Thermal correlation of the spin-½ XY antiferromagnet on the comb at T = 5

The infinite comb has sites A and B in each cell (x). With a bare letter meaning cell 0, the bonds of type 1 are the translates of A–A(1); those of type 2 are the translates of A–B. Each site has Pauli matrices X, Y, Z, and H is the sum of XᵢXⱼ + YᵢYⱼ over bonds of type 1 and (1/2) XᵢXⱼ + (1/2) YᵢYⱼ over bonds of type 2. Bound ⟨X₁X₂⟩, where spin 1 is on A and spin 2 is on A(1), in any equilibrium state at temperature T = 5 that has all of H's symmetries.

Bounds are rounded outwards (lower ones down, upper ones up), unless marked "about". Gaps come from the printed numbers.

In equilibrium no local operator a can lower the free energy, which gives the energy–entropy balance ⟨a†[H,a]⟩/T ≥ ⟨a†a⟩ ln(⟨a†a⟩/⟨aa†⟩). The right side is convex, and so at least its tangent (1 + t)⟨a†a⟩ − c⟨aa†⟩ whenever c ≥ eᵗ.

Number the nearby sites 3 = A(−1), 4 = B, 5 = A(2), 6 = B(1). Then [H, X₁] = −2iZ₁Y₂ − 2iZ₁Y₃ − iZ₁Y₄ and [H, Z₁] = −2iY₁X₂ − 2iY₁X₃ + 2iX₁Y₂ + 2iX₁Y₃ − iY₁X₄ + iX₁Y₄, and so on. Symmetry, with complex conjugation, reduces the averages needed below to m₁ = ⟨X₁X₂⟩, m₂ = ⟨Z₁Z₂⟩, m₃ = ⟨X₁X₄⟩, m₄ = ⟨X₂X₃⟩ and m₅ = ⟨X₂X₄⟩. Each inequality is scaled to whole numbers.

For a lower bound:
a = X₁X₂ + Y₁Y₂ − Z₁Z₂ has ⟨a†a⟩ = 3 + 4m₁ − 2m₂, ⟨aa†⟩ = 3 + 4m₁ − 2m₂ and ⟨a†[H,a]⟩ = −16m₁ − 8m₃ − 16m₄ − 8m₅, and with t = 0, c = 1 gives −2m₁ − m₃ − 2m₄ − m₅ ≥ 0.
a = X₂ − X₁ − iY₁Z₂ + iZ₁Y₂ has ⟨a†a⟩ = 4 − 8m₁ − 4m₂, ⟨aa†⟩ = 4 + 4m₂ and ⟨a†[H,a]⟩ = 8 − 32m₁ − 8m₂ − 8m₃ + 16m₄ + 8m₅, and with t = 1, c = 11/4 gives 23 + 48m₁ + 87m₂ − 8m₃ + 16m₄ + 8m₅ ≥ 0.
a = Z₂ − iX₁Y₂ + iY₁X₂ − Z₁ has ⟨a†a⟩ = 4 − 8m₁ − 4m₂, ⟨aa†⟩ = 4 + 8m₁ − 4m₂ and ⟨a†[H,a]⟩ = 16 − 48m₁ − 16m₂ − 8m₃ + 16m₄ + 8m₅, and with t = 3/2, c = 9/2 gives 7 + 29m₁ − 7m₂ − m₃ + 2m₄ + m₅ ≥ 0.
Added with weights 20, 1, 12, these make 107 + 356m₁ + 3m₂ − 40m₃ ≥ 0. As no m exceeds 1 in size, m₁ ≥ −75/178, about −0.421.

For an upper bound:
a = X₁X₂ + Y₁Y₂ + Z₁Z₂ has ⟨a†a⟩ = 3 − 4m₁ − 2m₂, ⟨aa†⟩ = 3 − 4m₁ − 2m₂ and ⟨a†[H,a]⟩ = −16m₁ − 8m₃ + 16m₄ + 8m₅, and with t = 0, c = 1 gives −2m₁ − m₃ + 2m₄ + m₅ ≥ 0.
a = X₂ − X₁ + iY₁Z₂ − iZ₁Y₂ has ⟨a†a⟩ = 4 + 4m₂, ⟨aa†⟩ = 4 − 8m₁ − 4m₂ and ⟨a†[H,a]⟩ = −8 − 16m₁ − 8m₂ − 8m₃, and with t = 0, c = 1 gives −1 − 7m₁ − 6m₂ − m₃ ≥ 0.
a = Z₂ + iX₁Y₂ − iY₁X₂ − Z₁ has ⟨a†a⟩ = 4 + 8m₁ − 4m₂, ⟨aa†⟩ = 4 − 8m₁ − 4m₂ and ⟨a†[H,a]⟩ = −16 − 48m₁ + 16m₂ − 8m₃ − 16m₄ − 8m₅, and with t = 0, c = 1 gives −2 − 16m₁ + 2m₂ − m₃ − 2m₄ − m₅ ≥ 0.
Added with weights 3, 1, 3, these make −7 − 61m₁ − 7m₃ ≥ 0. As no m exceeds 1 in size, m₁ ≤ 0.

Imposing this for every a on k connected sites, at 12 equally spaced t up to ±1.1, with stationarity and positive density matrices on k + 1 sites, is a semidefinite program. Gaps are relative to the size of a 14-site cluster's uncertified −0.19.
k | shapes of k sites | unknown averages | m₁ ≥ | m₁ ≤ | gap | time
1 | 2 | 4 | −1.000 | 0.254 | 660% | 0.3 s
2 | 2 | 8 | −0.295 | −0.113 | 96% | 0.2 s
3 | 2 | 51 | −0.244 | −0.147 | 51% | 1 s

At k = 3, the range is [−0.708, 0.708] without the balance inequalities, [−0.634, −0.145] with only the negative t, [−0.246, −0.118] with only the positive t, and [−0.251, −0.147] with four t up to ±0.9. Leaving out stationarity changes neither end by as much as 0.001. At other temperatures, with the t spaced to suit, it is [−0.053, −0.047] at T = 20, [−0.111, −0.087] at T = 10, [−0.501, −0.202] at T = 5/2 and [−0.704, −0.214] at T = 5/4.